Building a superpotential for a Woods–Saxon well, one function at a time

In the continuum in three dimensions, H = −21∇² + V(r), in MeV and fm, with V(r) = −50/(1 + e^((r − 3)/0.5)). Bound the lowest level E with ℓ = 0 and with ℓ = 1 by factorizing H. Errors are relative to the binding energy.

Bounds are rounded outwards (lower ones down, upper ones up). Errors come from the printed numbers, unless stated otherwise.

For ℓ = 0 and any φ(r), let A = d/dr − 1/r + φ. On reduced radial functions H = 21A†A + L, where L = V + 21(φ′ + 2φ/r − φ²), so E ≥ inf L (Barta), as A†A ≥ 0. If the solution of Au = 0 has a finite norm and energy, it gives the upper bound ⟨L⟩. Maximizing inf L is a convex problem. Of 27 candidate terms, each step adds the one that does best and can be rounded and proved in interval arithmetic, with near ties going to the shorter formula. A few of the others, picked by rank, are compared with it, using unrounded and uncertified optima. The tables give each step's bounds, L at a few radii, and the time to round and prove the lower bound. Errors are measured from the middle of the node count's interval.

1. Alone, r/(25 + r²) leaves an error of 14%. Using r e^(−0.04r²) instead would make it 1.1 times as large, and using r e^(−0.2r) instead would make it 1.2 times as large. With φ = 10r/(25 + r²), L = 630/(25 + r²) − 50/(1 + e^(2r − 6)) − 2520r²/(25 + r²)² ≥ −34.4, tightest at r ≈ 2.1. Here u = r (25 + r²)⁻⁵.
2. Adding r e^(−0.25r²) removes 62% of the error. That gain would be 81% as large with r/(4 + r²), under 1% with 1/√r and under 1% with a constant. With φ = 13r/(25 + r²) − 0.23r e^(−0.25r²), L = 819/(25 + r²) − 50/(1 + e^(2r − 6)) − 4095r²/(25 + r²)² − 14.49e^(−0.25r²) + 2.415r²e^(−0.25r²) + 125.58r²e^(−0.25r²)/(25 + r²) − 1.1109r²e^(−0.5r²) ≥ −31.8, tightest at r ≈ 0 and 2.3. Here u = r (25 + r²)^(−13/2) exp(−0.46e^(−0.25r²)).
3. Adding r/√(1 + r²) removes 60% of the error. That gain would be 99% as large with r e^(−r²), 67% with 1/(5 + r) and 44% with 1/r. With φ = 10r/(25 + r²) − 0.43r e^(−0.25r²) + 0.39r/√(1 + r²), φ′ = −10(5 + r)(r − 5)/(25 + r²)² + 0.215(r² − 2)e^(−0.25r²) + 0.39/(1 + r²)^(3/2) and L ≥ −30.85, tightest at r ≈ 1.0 and 2.4.

A validated node count gives −30.2093 < E < −30.2092.
step | lower | error | upper | error | L(0.3) | L(1.1) | L(1.8) | L(2.7) | L(4) | time
1 | −34.4 | 14% | −29.57 | 2.1% | −25.0 | −29.3 | −33.8 | −30.4 | −14.6 | 20 ms
2 | −31.8 | 5.3% | −30.158 | 0.17% | −31.3 | −29.9 | −30.7 | −30.7 | −23.6 | 50 ms
3 | −30.85 | 2.1% | −30.191 | 0.060% | −28.16 | −30.78 | −30.33 | −30.34 | −26.40 | 90 ms

Refitting without one term multiplies the final unrounded error by 4.9 (r/(25 + r²)), 4.7 (r e^(−0.25r²)) and 2.4 (r/√(1 + r²)). At step 3 the dual optimum (uncertified), the lowest-energy distribution that these terms can't rule out, puts probabilities 0.406, 0.567 and 0.027 at r ≈ 1.03, 2.36 and 6.38. Its ⟨r⟩ ≈ 1.93 and ⟨V⟩ ≈ −42.1 compare with the true 1.86 and −41.9.

For ℓ = 1, L = V + 21(φ′ + 4φ/r − φ²).

1. Alone, r/(25 + r²) leaves an error of 29%. Using r e^(−0.04r²) instead would make it 1.2 times as large, and using r e^(−0.2r) instead would make it 1.2 times as large. With φ = 12r/(25 + r²), L = 1260/(25 + r²) − 50/(1 + e^(2r − 6)) − 3528r²/(25 + r²)² ≥ −19, tightest at r ≈ 2.4. Here u = r² (25 + r²)⁻⁶.
2. Adding r e^(−0.25r²) removes 46% of the error. That gain would be 67% as large with r/(4 + r²). With φ = 12.6r/(25 + r²) − 0.18r e^(−0.25r²), L = 1323/(25 + r²) − 50/(1 + e^(2r − 6)) − 3863.16r²/(25 + r²)² − 18.9e^(−0.25r²) + 1.89r²e^(−0.25r²) + 95.256r²e^(−0.25r²)/(25 + r²) − 0.6804r²e^(−0.5r²) ≥ −17, tightest at r ≈ 2.3 and 7.1. Here u = r² (25 + r²)^(−6.3) exp(−0.36e^(−0.25r²)).
3. Adding r/(4 + r²) removes 75% of the error. That gain would be 87% as large with r e^(−0.5r). With φ = 5r/(25 + r²) − 0.94r e^(−0.25r²) + 4.45r/(4 + r²), φ′ = −5(5 + r)(r − 5)/(25 + r²)² + 0.47(r² − 2)e^(−0.25r²) − 4.45(2 + r)(r − 2)/(4 + r²)² and L ≥ −15.26, tightest at r ≈ 2.7.

A validated node count gives −14.69324 < E < −14.69323.
step | lower | error | upper | error | L(0.7) | L(1.6) | L(2.4) | L(3.3) | L(5) | time
1 | −19 | 29% | −14.47 | 1.5% | −2.7 | −13.3 | −18.9 | −12.4 | −11.0 | 20 ms
2 | −17 | 16% | −14.55 | 0.97% | −15.1 | −15.4 | −16.8 | −11.5 | −12.9 | 80 ms
3 | −15.26 | 3.9% | −14.6921 | 0.0077% | −13.89 | −14.53 | −14.93 | −14.49 | −14.90 | 80 ms

These factorizations alone put the excitation energy between 14.9 and 16.2.